A local energy with a node for a particle on the 3-sphere

(a) A particle on the unit 3-sphere has H = −∇² + V with V = 2 cos θ − 2 cos³θ (ħ²/2m = 1), where θ is the angle from a pole. E₀ < E₁ < … are its levels among functions of θ alone. Bound the excited level E₁.
(b) As in (a), with V = 4 cos θ − 2 cos³θ.
(c) As in (a), with V = 6 cos θ − 2 cos³θ.

Bounds are rounded outwards (lower ones down, upper ones up). Gaps and percentages come from the rounded numbers as printed.

(a) Here ∇²ψ = ψ″ + 2ψ′ cot θ, with weight sin²θ. With c = cos θ ∈ [−1, 1], V = 2c − 2c³.

Let ξ = P exp(−∫W dθ) have one node in 0 < θ < π. States that vanish at ξ's node form a subspace of codimension one, on which Barta's argument works on each side, so E₁ ≥ inf U with U = Hξ/ξ = V + div W − W² + (2WP′ − ∇²P)/P and div W = W′ + 2W cot θ. W is chosen to cancel the pole, and primes mean d/dθ.

Take P = c + 1/16 and W = −(8/85) sin θ. Then
  2WP′ − ∇²P = −16c²/85 + 3c + 16/85 = (256/85 − 16c/85)(c + 1/16)
  V + div W − W² = −2c³ + 64c²/7225 + 146c/85 − 64/7225
  U = −2c³ + 64c²/7225 + 26c/17 + 21696/7225
  U − 37/15 = −2c³ + 64c²/7225 + 26c/17 + 11623/21675 = (c + 1/2)²(14514/7225 − 2c) + (297c/14450 + 59/1734) ≥ 0
so E₁ ≥ 37/15 > 2.466.

Upper bound. The eigenvalues of H on any two-dimensional subspace, its Ritz values, lie above E₀ and E₁ in turn. Take φ = 1 and the orthogonal χ = c. Matrix elements are taken as (g, Hh) = ∫(g′h′ + Vgh). Averaging over the normalized measure, ⟨cⁿ⁺²⟩/⟨cⁿ⟩ = (n + 1)/(n + 4) and odd moments vanish, so ⟨c²⟩ = 1/4 and ⟨c⁴⟩ = 1/8. Then
  (φ, Hφ) = ⟨−2c³ + 2c⟩ = 0
  (φ, Hχ) = ⟨−2c⁴ + 2c²⟩ = −1/4 + 1/2 = 1/4
  (χ, Hχ) = ⟨−2c⁵ + 2c³ − c² + 1⟩ = −1/4 + 1 = 3/4
  ‖χ‖² = ⟨c²⟩ = 1/4
The Ritz values solve E(E − 3) = 1/4, so E₀ ≤ 3/2 − √((3/2)² + 1/4) = 3/2 − √10/2 < −0.081 and E₁ ≤ 3/2 + √((3/2)² + 1/4) = 3/2 + √10/2 < 3.082.

So 2.466 ≤ E₁ ≤ 3.082, a gap of 20% of the spacing E₁ − E₀ (3.15). Numerically (uncertified) E₁ ≈ 3.0657. On the same scale the lower bound misses it by 19%, and the upper by 0.52%.

(b) With c = cos θ ∈ [−1, 1], V = 4c − 2c³.

Take P = c + 1/3 and W = −(9/16) sin θ. Then
  2WP′ − ∇²P = −9c²/8 + 3c + 9/8 = (27/8 − 9c/8)(c + 1/3)
  V + div W − W² = −2c³ + 81c²/256 + 37c/16 − 81/256
  U = −2c³ + 81c²/256 + 19c/16 + 783/256
  U − 41/16 = −2c³ + 81c²/256 + 19c/16 + 127/256 = (1 − c)[2(c + 431/1024)² + 74335/524288] ≥ 0
so E₁ ≥ 41/16 > 2.56.

Upper bound. Take φ = 1 and the orthogonal χ = c. Averaging over the normalized measure, ⟨cⁿ⁺²⟩/⟨cⁿ⟩ = (n + 1)/(n + 4) and odd moments vanish, so ⟨c²⟩ = 1/4 and ⟨c⁴⟩ = 1/8. Then
  (φ, Hφ) = ⟨−2c³ + 4c⟩ = 0
  (φ, Hχ) = ⟨−2c⁴ + 4c²⟩ = −1/4 + 1 = 3/4
  (χ, Hχ) = ⟨−2c⁵ + 4c³ − c² + 1⟩ = −1/4 + 1 = 3/4
  ‖χ‖² = ⟨c²⟩ = 1/4
The Ritz values solve E(E − 3) = 9/4, so E₀ ≤ 3/2 − √((3/2)² + 9/4) = 3/2 − 3√2/2 < −0.62 and E₁ ≤ 3/2 + √((3/2)² + 9/4) = 3/2 + 3√2/2 < 3.63.

So 2.56 ≤ E₁ ≤ 3.63, a gap of 27% of the spacing E₁ − E₀ (3.97). Numerically (uncertified) E₁ ≈ 3.323. On the same scale the lower bound misses it by 19%, and the upper by 7.7%.

(c) With c = cos θ ∈ [−1, 1], V = 6c − 2c³.

Take P = c + 1/2 and W = −sin θ. Then
  2WP′ − ∇²P = −2c² + 3c + 2 = (4 − 2c)(c + 1/2)
  V + div W − W² = −2c³ + c² + 3c − 1
  U = −2c³ + c² + c + 3
  U − 11/4 = −2c³ + c² + c + 1/4 = 2(c + 1/4)²(1 − c) + (1/8)(c + 1) ≥ 0
so E₁ ≥ 11/4 = 2.75.

Upper bound. Take φ = 1 and the orthogonal χ = c. Averaging over the normalized measure, ⟨cⁿ⁺²⟩/⟨cⁿ⟩ = (n + 1)/(n + 4) and odd moments vanish, so ⟨c²⟩ = 1/4 and ⟨c⁴⟩ = 1/8. Then
  (φ, Hφ) = ⟨−2c³ + 6c⟩ = 0
  (φ, Hχ) = ⟨−2c⁴ + 6c²⟩ = −1/4 + 3/2 = 5/4
  (χ, Hχ) = ⟨−2c⁵ + 6c³ − c² + 1⟩ = −1/4 + 1 = 3/4
  ‖χ‖² = ⟨c²⟩ = 1/4
The Ritz values solve E(E − 3) = 25/4, so E₀ ≤ 3/2 − √((3/2)² + 25/4) = 3/2 − √34/2 < −1.41 and E₁ ≤ 3/2 + √((3/2)² + 25/4) = 3/2 + √34/2 < 4.42.

So 2.75 ≤ E₁ ≤ 4.42, a gap of 33% of the spacing E₁ − E₀ (5.05). Numerically (uncertified) E₁ ≈ 3.498. On the same scale the lower bound misses it by 15%, and the upper by 18%.